Is there a gap in a four-state chain with the moves 03 ↔ 23, 12 ↔ 31 and 21 ↔ 30?

Each site of an infinite chain has the states |0⟩, |1⟩, |2⟩, |3⟩, and H = Σhᵢ, where hᵢ acts on 2 consecutive sites as 3P₁ + P₂ + P₃ + P₄, with orthogonal projectors on
P₁: |03⟩ − |23⟩
P₂: 3|12⟩ − 2|31⟩
P₃: |21⟩ − 3|30⟩
P₄: the span of |13⟩, |20⟩, |22⟩
Bound Δ, the infimum of the positive spectrum over all finite defects and domain walls between zero-energy states.

All bounds are rounded outwards (lower ones down, upper ones up). The percentage width comes from the printed bounds, as does the percentage after “at least”, which is rounded down.

Up to period 3, the repeating patterns on which no term acts are 0, 1, 3, 01, 001 and 011.

Upper bounds. H maps a finite defect in such patterns only to other shapes and positions of it, and any positive level among these is at least Δ. A search of hundreds of defects for low levels gave these examples:
- …111 0 333…, …111 2 333… and …111 31 333… form a closed class, which stays in place. On it 26H = [[39,−39,0], [−39,57,−12], [0,−12,60]]. Here the lowest level is at most 0.2655, a root of 26x³ − 156x² + 243x − 54.
- …000 3 000…, …000 23 000…, …000 21 000… and …000 221 000… form a closed class, which stays in place. On it 10H = [[24,−15,−3,0], [−15,24,0,−3], [−3,0,1,0], [0,−3,0,11]]. Here the lowest level is at most 0.03473, a root of 200x⁴ − 1200x³ + 1840x² − 840x + 27.
- …000 3 111… belongs to a closed class of 20 shapes, which stays in place. Here the lowest level is at most 0.0208828.

On 3 sites, h₁+h₂ splits the strings on which it acts into connected classes. Those with the lowest nonzero levels are:
021 030 221 230: [[1,−3,0,0], [−3,24,0,−15], [0,0,11,−3], [0,−15,−3,24]]/10, characteristic polynomial 200x⁴ − 1200x³ + 1840x² − 840x + 27, eigenvalues 0.0347, 0.799, 1.24, 3.93
103 123 313: [[39,−39,0], [−39,57,−12], [0,−12,34]]/26, characteristic polynomial 26x³ − 130x² + 147x − 27, eigenvalues 0.227, 1.33, 3.45
112 131: [[9,−6], [−6,17]]/13, characteristic polynomial 13x² − 26x + 9, eigenvalues (13 − 2√13)/13, (13 + 2√13)/13
120 310: [[22,−6], [−6,4]]/13, characteristic polynomial 13x² − 26x + 4, eigenvalues (13 − 3√13)/13, (13 + 3√13)/13
121 130 311: [[103,−39,−60], [−39,247,0], [−60,0,40]]/130, characteristic polynomial (x − 1)(65x² − 130x + 2), eigenvalues (65 − 3√455)/65, 1, (65 + 3√455)/65
122 312 331: [[22,−6,0], [−6,13,−6], [0,−6,4]]/13, characteristic polynomial (x − 1)(169x² − 338x + 16), eigenvalues (13 − 3√17)/13, 1, (13 + 3√17)/13
213 303 323: [[11,−3,0], [−3,24,−15], [0,−15,15]]/10, characteristic polynomial 20x³ − 100x² + 111x − 27, eigenvalues 0.341, 1.12, 3.54

Lower bounds. Let εₘ be the least nonzero level of m consecutive terms with open ends. Terms more than 1 apart commute, so their products are ≥ 0, and ‖h‖ ≤ 3. Squaring the block and adding its translates, as Knabe did, then gives Δ ≥ (mεₘ − 3)/(m − 1), which no length below makes positive. More flexibly, a semidefinite program makes Σᵢⱼhᵢhⱼ/(m − |i − j|) − γΣhᵢ/m + Y⊗1 − 1⊗Y ≥ 0 on the block, where Y acts on the excited states of m − 1 terms, within each class of strings that they connect. Over all translates Y cancels and only distant products are missing, so H² ≥ γH and Δ ≥ γ.
m | largest matrix | εₘ ≥ | in the class of | unknowns in Y | γ | seconds
2 | 5 | 0.0155 | 121 | 6 | fails (≈ −1.1) | 0.04
3 | 10 | 0.00548 | 0012 | 72 | fails (≈ −0.064) | 0.1
4 | 24 | 0.00548 | 00012 | 544 | 0.0192 | 2
5 | 48 | 0.00548 | 000012 | 3658 | 0.0208827 | 15

What mattered at m = 4. Each version of that inequality is limited by a worst block state (uncertified), whose products at distance 0, 1, … add up to about the best γ, in units of its energy. With Y = 0 it has ≈0, 28, 69, 3% of its energy on successive terms, whereas Y forces equal shares.
version | % of its energy in the leading parts of h | products by distance | γ
Y = 0 | P₃: 68, P₁: 27, P₂: 4, P₄: 1 | 1.546, −2.045, 0.016, ≈0 | none
no products beyond distance 1 | P₃: 40, P₂: 26, P₁: 19, P₄: 15 | 1.371, −1.667 | none
full | P₃: 52, P₄: 32, P₂: 9, P₁: 7 | 1.1475, −1.1923, 0.0579, 0.0061 | 0.0192

So 0.0208827 ≤ Δ ≤ 0.0208828, a width of under 0.001% of the upper bound. The level ε₅ ≤ 0.00549, with ≈0, ≈0, 23, 72, 5% of its energy on successive terms (averaged over its degenerate states), lies at least 73% below Δ: the ends put it inside the bulk gap.